Anisotropic Rabi model: fifth level of a sector

A doublet (σz = ±1, σ₊ = σ₋† = |↑⟩⟨↓|) couples to an untruncated oscillator a. In units of a's quantum,
H = a†a + 0.5σz + 0.6(aσ₊ + a†σ₋) + 0.4(a†σ₊ + aσ₋).
Enclose the fifth-lowest eigenvalue E among the states that H connects to |0,↑⟩ (no quanta).

Bounds are rounded outwards (lower ones down, upper ones up). Gaps come from the printed numbers.

aσ₋ annihilates |0,↑⟩, and a†σ₋ and a†σ₊ alternately generate |0,↑⟩, |1,↓⟩, |2,↑⟩, |3,↓⟩, |4,↑⟩, …. In this chain d(n) = ⟨n|H|n⟩ and β(n) = ⟨n−1|H|n⟩², counting sites from 0.
|2j,↑⟩: d(2j) = 2j + 0.5, β(2j) = 0.16(2j).
|2j+1,↓⟩: d(2j+1) = (2j+1) − 0.5 = 2j + 0.5, β(2j+1) = 0.36(2j+1).
Thus d = 0.5, 0.5, 2.5, 2.5, 4.5, 4.5, 6.5, 6.5, … and β = 0, 0.36, 0.32, 1.08, 0.64, 1.8, 0.96, 2.52, ….

For any weight q > 0, a link can lower the energy by at most qψ(n)² + (β/q)ψ(n−1)², by a completed square. So H ≥ diag R, with R(n) = d(n) − q(n) − β(n+1)/q(n+1) and q(0) = 0. For the tail, q(2j) = 0.25(2j) and q(2j+1) = 0.3(2j+1) give
R(2j) = 2j + 0.5 − 0.25(2j) − 1.2 = 1.5j − 0.7,
R(2j+1) = 2j + 0.5 − 0.3(2j+1) − 0.64 = 1.4j − 0.44.
Beyond site 9, R(n) ≥ R(11) = 6.56 ≥ x = 3.658, so there the pivots of H − x, eliminated inwards by p(n) = d(n) − x − β(n+1)/p(n+1), are at least q(n). From q(10) = 2.5, rounding down:
p(9): 4.842 − 1.6/2.5 → 4.202
p(8): 4.842 − 3.24/4.202 → 4.07
p(7): 2.842 − 1.28/4.07 → 2.527
p(6): 2.842 − 2.52/2.527 → 1.844
p(5): 0.842 − 0.96/1.844 → 0.321
p(4): 0.842 − 1.8/0.321 → −4.766
p(3): −1.158 + 0.64/4.766 → −1.024
p(2): −1.158 + 1.08/1.024 → −0.104
p(1): −3.158 + 0.32/0.104 → −0.082
p(0): −3.158 + 0.36/0.082 → 1.232
With four negative pivots, Sylvester's law of inertia allows at most four levels below x, so E ≥ 3.658.

Cutting the chain after site 9 can only raise each level (Ritz). At x = 3.66, rounding up:
p(9): 4.84 → 4.84
p(8): 4.84 − 3.24/4.84 → 4.171
p(7): 2.84 − 1.28/4.171 → 2.534
p(6): 2.84 − 2.52/2.534 → 1.846
p(5): 0.84 − 0.96/1.846 → 0.32
p(4): 0.84 − 1.8/0.32 → −4.785
p(3): −1.16 + 0.64/4.785 → −1.026
p(2): −1.16 + 1.08/1.026 → −0.107
p(1): −3.16 + 0.32/0.107 → −0.169
p(0): −3.16 + 0.36/0.169 → −1.029
Five are negative, so E < 3.66.

Likewise, with more digits and enough sites to converge, for levels 1 to 6:
level | uncoupled | lower | upper
1 | 0.5 | −0.1754 | −0.1753
2 | 0.5 | 0.9285 | 0.9286
3 | 2.5 | 1.5037 | 1.5038
4 | 2.5 | 2.9018 | 2.9019
5 | 4.5 | 3.6589 | 3.6590
6 | 4.5 | 4.7096 | 4.7097
Levels 2 and 3 stay at least 0.575 apart.

Levels 4 to 6 have the mean spacing D ≈ 0.904. Each row is a separate certificate, whose pivots keep more digits than the worked ones.
last site kept | lower (pivots) | upper (chain cut there) | gap/D | time
4 | 2.36 (tail) | 4.85 | 2.8 | 3 ms
5 | 3.63 | 3.78 | 0.17 | 3 ms
7 | 3.650 | 3.665 | 0.017 | 3 ms
8 | 3.6581 | 3.6599 | 0.0020 | 4 ms
10 | 3.658969 | 3.658982 | 1.4e-5 | 4 ms
12 | 3.658976140 | 3.658976171 | 3.4e-8 | 4 ms
(tail): set by the least R further out.

The uncertified eigenvector's largest weights are 37% on |3,↓⟩, 36% on |2,↑⟩ and 18% on |5,↓⟩, with ⟨a†a⟩ ≈ 3.23 and ⟨σz⟩ ≈ −0.160.